Quantum bond vibrations in a C₁₆H₁₂ skeleton with one four-membered ring and two six-membered rings

In a Su–Schrieffer–Heeger model without Coulomb terms, 16 π electrons in all, each of spin ½, move on 16 carbon atoms, bonded along 1–2–3–4–5–6–7–8–9–10–11–12–3, 4–9, 5–15–16, 7–14–13–8. The one-electron matrix h has −t on each of the 18 bonds, and each t is the coordinate of its own untruncated oscillator, with the potential (t − 1)²/κ and the quantum ω. In units of an unstrained bond's hopping, κ = 1 and ω = 0.05. Enclose the ground energy E, counted from the free oscillators' zero-point energy.

Bounds are rounded outwards (lower ones down, upper ones up), and both terms of a bond's energy are rounded so as to lower it. The tables' gaps come from the printed numbers.

At t = 1, det(x + h) = x¹⁶ − 18x¹⁴ + 125x¹² − 431x¹⁰ + 790x⁸ − 764x⁶ + 361x⁴ − 66x² + 1. The occupied Hückel levels are −2.531, −2.054, −1.730, −1.425, −1.087, −0.854, −0.652, −0.129, which give −20.924. A Lewis structure that doubles 1–2, 3–12, 4–9, 5–6, 7–14, 8–13, 10–11, 15–16, at t = 2, gives E ≤ −8·3 = −24.

At any geometry the electrons' energy is at least −tr|X|, with X = h − μ, and tr|X| ≤ tr(A + XA⁻¹X)/2 for every matrix A > 0. That is quadratic in the t's, so H lies above a set of softened harmonic oscillators. For μ = 0 and a diagonal A, each atom adds −A/2. A bond gains −ct², with c the mean of 1/A on its two atoms, and its ground energy is −c/(1 − κc) + (ω/2)(√(1 − κc) − 1).
A = 2.5, as in McClelland's bound, gives E ≥ −16·1.25 − 18(0.6667 + 0.0057) = −32.1032. Better, take A = 1.9 on the two atoms with one bond, 2.4 on the eight atoms with two bonds and 2.8 on the six atoms with three bonds:
two bonds of type 1–2: c = 215/456, 1 − κc = 241/456, energy −0.8922 − 0.0069
three bonds of type 2–2: c = 5/12, 1 − κc = 7/12, energy −0.7143 − 0.006
eight bonds of type 2–3: c = 65/168, 1 − κc = 103/168, energy −0.6311 − 0.0055
five bonds of type 3–3: c = 5/14, 1 − κc = 9/14, energy −0.5556 − 0.005
So E ≥ −(2·1.9 + 8·2.4 + 6·2.8)/2 − 2·0.8991 − 3·0.7203 − 8·0.6366 − 5·0.5606 = −31.7549.

From above, relaxing the bonds to t = 1 + κp, with p the bond order, moves the levels to −3.89, −3.14, −2.74, −2.34, −1.78, −1.58, −1.34, −0.67, at an elastic cost of 7.085. From the unrounded levels, that determinant gives E ≤ −27.868, and mixing in states with one phonon and one electron–hole pair gives E ≤ −27.904 (40 ms). The unrounded levels' HOMO–LUMO gap goes from 0.258 to 1.331. The tables give upper minus lower bound relative to the upper bound's gain over Hückel, here 6.980. The choice A = |X|, with μ at the Fermi level, makes the inequality exact at one geometry. At the relaxed one its diagonal is 1.83, 2.26, 2.41, 2.40, 2.37, 2.14, 2.30, 2.18, 2.49, 2.11, 2.22, 2.11, 2.04, 2.00, 2.27, 1.82. The first two rows are worked above, and the last bound is a separate certificate with a full matrix A.
A | E ≥ | gap
a number | −32.1032 | 60%
by number of bonds | −31.7549 | 55%
|X| with every t ≈ 1.58 | no bound: the oscillators are unstable | undefined
|X| at the relaxed geometry | no bound: the oscillators are unstable | undefined
optimized (0.2 s) | −28.049 | 2.1%

The optimized A leaves frequencies of 0.05 to 0.81 times ω. Against the determinant it loses 0.181, 4.9% of that in the potential's minimum and 95.1% in zero-point energy, while the phonon admixture gains 0.036. Uncertified:
bonds | Hückel p | relaxed t | mean t in the lower bound
1–2 | 0.90 | 1.94 | 1.94
2–3 | 0.43 | 1.33 | 1.33
3–4 | 0.50 | 1.48 | 1.50
3–12 | 0.66 | 1.73 | 1.71
4–5 | 0.57 | 1.57 | 1.55
4–9 | 0.48 | 1.52 | 1.52
5–6 | 0.54 | 1.63 | 1.62
5–15 | 0.45 | 1.34 | 1.35
6–7 | 0.72 | 1.67 | 1.66
7–8 | 0.58 | 1.66 | 1.59
7–14 | 0.19 | 1.09 | 1.16
8–9 | 0.60 | 1.60 | 1.57
8–13 | 0.23 | 1.12 | 1.20
9–10 | 0.53 | 1.49 | 1.51
10–11 | 0.73 | 1.77 | 1.75
11–12 | 0.60 | 1.54 | 1.56
13–14 | 0.89 | 1.97 | 1.89
15–16 | 0.88 | 1.94 | 1.93

one change | range of relaxed t | E ≥, relaxed A | E ≥, optimized A | E ≤ | gap
ω = 0.03 | as above | unstable | −27.980 | −27.890 | 1.3%
ω = 0.3 | as above | unstable | −28.864 | −28.058 | 11%
ω = 0.5 | as above | unstable | −29.472 | −28.162 | 18%
ω = 1 | as above | unstable | −30.872 | −28.373 | 34%
κ = 0.1 | 1.02 to 1.09 | −21.635 | −21.635 | −21.608 | 3.9%
κ = 0.2 | 1.03 to 1.18 | −22.343 | −22.343 | −22.295 | 3.5%
κ = 0.3 | 1.04 to 1.28 | −23.052 | −23.051 | −22.987 | 3.1%
κ = 1.2 | 1.10 to 2.17 | unstable | −29.497 | −29.328 | 2.0%
κ = 1.5 | 1.10 to 2.47 | unstable | −31.683 | −31.478 | 1.9%